The hyperfine ground state of a copper complex with 11 nuclei

A spin 1/2, S₁, has H = Σ A S₁·I (model values, MHz) with 1 × ⁶³Cu (I = 3/2, A = 60), 2 × ³¹P (I = 1/2, A = 15), 4 × ³¹P (I = 1/2, A = 10) and 4 × ³¹P (I = 1/2, A = 5). Bound the lowest energy E₀.

Bounds are rounded outwards (lower ones down, upper ones up), term by term in the sums for δ. Errors come from the printed bounds.

E₀ is at least the sum of the minima of H's parts, and for spins a ≤ b a dot product lies between −a(b+1) and ab. Nucleus by nucleus, E₀ ≥ −60×(1/2)×(3/2 + 1) − 2×15×(1/2)×(1/2 + 1) − 4×10×(1/2)×(1/2 + 1) − 4×5×(1/2)×(1/2 + 1) = −142.5.

Call the groups' total spins S₂ to S₅. A star of bonds has no sign problem, so by Perron–Frobenius the ground state has each at its largest size, K = 3/2 for S₂, 2×1/2 = 1 for S₃, 4×1/2 = 2 for S₄ and 4×1/2 = 2 for S₅. Lieb–Mattis gives its total spin, S = |3/2 + 1 + 2 + 2 − 1/2| = 6. The collinear state gives E₀ ≤ −(1/2)×(60×3/2 + 15×1 + 10×2 + 5×2) = −67.5, and group by group E₀ ≥ −60×(1/2)×(3/2 + 1) − 15×(1/2)×(1 + 1) − 10×(1/2)×(2 + 1) − 5×(1/2)×(2 + 1) = −112.5.

Slice the couplings into nested layers, each with one coupling to a sum of spins S(…):
  45 S₁·S₂ ≥ −45×(1/2)×(3/2 + 1) = −56.25
  5 S₁·S(2,3) ≥ −5×(1/2)×(5/2 + 1) = −8.75
  5 S₁·S(2,3,4) ≥ −5×(1/2)×(9/2 + 1) = −13.75
  5 S₁·S(2,3,4,5) ≥ −5×(1/2)×(13/2 + 1) = −18.75
So E₀ ≥ −97.5.

For spin 1/2 and A > 0 the ground state has every group up and the central spin down, mixed with single flip-flops. Its energy is −ΣAK/2 − δ, where the secular equation reads δ = Σ A²K/(2ΣAK + 2δ − A). Here 2ΣAK = 270 and A²K = 60²×3/2 = 5400, 15²×1 = 225, 10²×2 = 200, 5²×2 = 50. The right side falls with δ, so upper and lower bounds alternate, starting from half the largest A:
  δ ≤ 30 gives δ ≥ 5400/270 + 225/315 + 200/320 + 50/325 ≥ 20 + 0.71 + 0.62 + 0.15 = 21.48
  δ ≥ 21.48 gives δ ≤ 5400/252.96 + 225/297.96 + 200/302.96 + 50/307.96 ≤ 21.35 + 0.76 + 0.67 + 0.17 = 22.95
  δ ≤ 22.95 gives δ ≥ 5400/255.9 + 225/300.9 + 200/305.9 + 50/310.9 ≥ 21.101 + 0.747 + 0.653 + 0.16 = 22.661
  δ ≥ 22.661 gives δ ≤ 5400/255.322 + 225/300.322 + 200/305.322 + 50/310.322 ≤ 21.15 + 0.75 + 0.656 + 0.162 = 22.718
So E₀ ≥ −(270/4 + 22.718) = −90.218, and E₀ ≤ −90.161.

From above, couple spins of sizes a and b to c (a ⊗ b → c), step by step. In a coupled state Sᵢ acts as gᵢS(X) (projection theorem), with g = 1 at first. Joining X to Y adds the energy G times the product S(X)·S(Y), where G = Σ A gᵢgⱼ over the bonds between them:
  Align S(3,4,5) to 5: g = 1/5 for spin 1 and 2/5 for spin 2.
  S₁ with S₂, 1/2 ⊗ 3/2 → 1: product (2 − 0.75 − 3.75)/2 = −1.25, G = 60, energy −75; g scales by (0.75 − 1.25)/2 = −1/4 and 5/4.
  S(1,2) with S(3,4,5), 1 ⊗ 5 → 6: product (42 − 2 − 30)/2 = 5, G = 15×(−1/4)×(1/5) + 10×(−1/4)×(2/5) + 5×(−1/4)×(2/5) = −2.25, energy −11.25.
So E₀ ≤ −75 − 11.25 = −86.25, with S = 6.

Diagonalizing 5 states certifies −90.208 ≤ E₀ ≤ −90.207 MHz. Measured from the upper end, and relative to the 22.707 that it gains below the collinear state, the errors are 230% for nuclei, 98.2% for groups, 32% for layers, 0.048% for δ's lower bound on E₀ and 17% for the coupled state. At total Sᶻ = 6, ⟨Sᶻ⟩ ≈ −0.350 for S₁, 1.359 for S₂, 0.996 for S₃, 1.996 for S₄ and 1.999 for S₅.